Confining the equilibrium size of ¹Ag in two electrons on five charges 2/3 (flat bow tie)

Two electrons move in the continuum around fixed point charges: the equilateral triangles X(1)–X(2)–X(3) and X(1)–X(4)–X(5), of side R, point in opposite directions from X(1), in one plane, with X(2) on the same side as X(4). In atomic units Ĥ = h₁ + h₂ + 1/r₁₂ + C/R, with h = −∇²/2 − (2/3)/r_X(1) − (2/3)/r_X(2) − (2/3)/r_X(3) − (2/3)/r_X(4) − (2/3)/r_X(5). Here C/R is the centres' exact repulsion, so C is 6·(4/9)/1 + 2·(4/9)/1.732 + 2·(4/9)/2 ≈ 3.624. The point group is D2h, with X(1) at (0, 0, 0)R and X(2) at (−0.87, 0.50, 0)R and the others placed by symmetry. E(R) is the lowest level in ¹Ag (totally symmetric). Where is its minimum, with the shape held fixed?

Bounds are rounded outwards (lower ones down, upper ones up), C is rounded down in the bound for small R, and each chord's constant term comes from its rounded slope. Gaps and percentages come from the printed numbers, and the gaps are rounded up.

At each size, h is replaced by certified lower bounds on its levels, and 1/r₁₂ by the smaller (Q r₁₂ Q)⁻¹ on a set Q of orbital pairs. That is Bazley's lower bound on E, and it also gives a ρ below the next level. A normalized ψ of K correlated Gaussians gives the upper bound λ, with residual r = (Ĥ − λ)ψ. For a shift c that makes Ĥ + c positive, (Ĥ − E)(Ĥ − ρ)/(Ĥ + c) ≥ 0. This weighted form of Temple's inequality puts E within the gap μ(ρ + c)/(ρ − λ) of λ, for a certified μ ≥ ⟨r|(Ĥ + c)⁻¹|r⟩, rounded up far enough to cover the rounding of λ. An uncertified scan with a small basis locates the well and guides the choice of sizes. At R = 2.2, where ρ = −0.241 and c = 2.023:

K | λ | weighted gap
8 | −0.6894 | 0.00735·1.782/0.4484 ≤ 0.0293
16 | −0.69158 | 0.00204·1.782/0.45058 ≤ 0.00807
32 | −0.69226 | 0.000337·1.782/0.45126 ≤ 0.00134
64 | −0.692372 | 3.84×10⁻⁵·1.782/0.451372 ≤ 0.000152
128 | −0.6923847 | 5.09×10⁻⁶·1.782/0.4513847 ≤ 0.0000201
256 | −0.69238617 | 8.39×10⁻⁷·1.782/0.45138617 ≤ 0.00000332

The well's lowest upper bound is U = −0.69238617, at R = 2.2. Other sizes, each with its own c, can do with fewer Gaussians where they lie well above that:

R | Bazley | ρ | K | λ | weighted gap | best lower bound L | seconds
0.7 | 0.3621 | 1.758 | 8 | 0.4034 | 0.00760·5.381/1.3546 ≤ 0.0302 | 0.3732 | 8.3
1.5 | −0.6385 | 0.157 | 16 | −0.62124 | 0.00165·2.841/0.77824 ≤ 0.00603 | −0.62727 | 11
2.02 | −0.7014 | −0.193 | 64 | −0.689431 | 3.94×10⁻⁵·1.903/0.496431 ≤ 0.000152 | −0.689583 | 20
2.165 | −0.7028 | −0.232 | 256 | −0.69226209 | 6.81×10⁻⁷·1.804/0.46026209 ≤ 0.00000267 | −0.69226476 | 180
2.195 | −0.7027 | −0.240 | 256 | −0.69237994 | 7.28×10⁻⁷·1.799/0.45237994 ≤ 0.00000290 | −0.69238284 | 180
2.2 | −0.7026 | −0.241 | 256 | −0.69238617 | 8.39×10⁻⁷·1.782/0.45138617 ≤ 0.00000332 | −0.69238949 | 160
2.217 | −0.7025 | −0.246 | 256 | −0.69238015 | 5.88×10⁻⁷·1.77/0.44638015 ≤ 0.00000234 | −0.69238249 | 170
2.25 | −0.7021 | −0.252 | 256 | −0.69225243 | 6.66×10⁻⁷·1.768/0.44025243 ≤ 0.00000268 | −0.69225511 | 170
2.42 | −0.6995 | −0.298 | 64 | −0.689534 | 4.59×10⁻⁵·1.675/0.391534 ≤ 0.000197 | −0.689731 | 18
3.3 | −0.6575 | −0.418 | 32 | −0.64971 | 0.000390·1.394/0.23171 ≤ 0.00235 | −0.65206 | 12
7 | −0.5038 | −0.453 | 8 | −0.4957 | 0.00929·1.5/0.0427 ≤ 0.3264 | −0.5038 | 22
15 | −0.4785 | −0.480 | 32 | −0.451 | no bound | −0.4785 | 23
32 | −0.4476 | −0.445 | 8 | −0.428 | no bound | −0.4476 | 16

Scaling lengths by R turns R²Ĥ into a kinetic energy plus R times a fixed potential, so R²E is concave and lies above its chords. Between sizes a and b, R²(E − U) is therefore at least its own chord less |U|(R − a)(b − R). Give each size with L > U the reach w = R√((L − U)/|U|), rounded down. By Cauchy–Schwarz, E stays above U between two sizes whose reaches add up to more than the step between them:

R | L − U | w | w + next w, against the step
0.7 | 1.06558617 | 0.868 | 1.328 > 0.8
1.5 | 0.06511617 | 0.46 | 0.588 > 0.52
2.02 | 0.00280317 | 0.128 | 0.1566 > 0.145
2.165 | 0.00012141 | 0.0286 | 0.03341 > 0.03
2.195 | 0.00000333 | 0.00481 | —
2.2 | −0.00000332 | no reach | —
2.217 | 0.00000368 | 0.00511 | 0.03601 > 0.033
2.25 | 0.00013106 | 0.0309 | 0.1799 > 0.17
2.42 | 0.00265517 | 0.149 | 0.945 > 0.88
3.3 | 0.04032617 | 0.796 | 4.446 > 3.7
7 | 0.18858617 | 3.65 | 11.98 > 8
15 | 0.21388617 | 8.33 | 27.33 > 17
32 | 0.24478617 | 19 | —

For small R, uniting the centres and dropping the electrons' repulsion (1s², charge 10/3) gives E ≥ −100/9 + 3.6243/R, which is at least 0.96 up to R = 0.3. Its reach there is 0.463, and 1.331 > 0.4 joins it to R = 0.7. For large R, the lowest level of h is above −0.3056 at R = 32 and never falls on stretching (Lieb and Simon), so from there on E ≥ −0.6112 > U. Over all R, then, E is lowest between R = 2.195 and 2.217 (±0.50%). The chords there, rounded down to R²E ≥ 3.35764640 − 3.04945979R and 3.37260801 − 3.05626052R, keep E above −0.6923895 and −0.6923966, so that minimum is in [−0.6923966, −0.69238617]. The minimum is between 0.24794172 and 0.2479522 below separated centres with one 1s electron on a charge 2/3 and one 1s electron on another charge 2/3 (−2/9 − 2/9 = −4/9), a depth known to ±0.0021%. Other ways of breaking up, or of changing shape, may lie lower. Bazley's bounds alone first exceed U at R = 1.5 and 3.3, going outwards.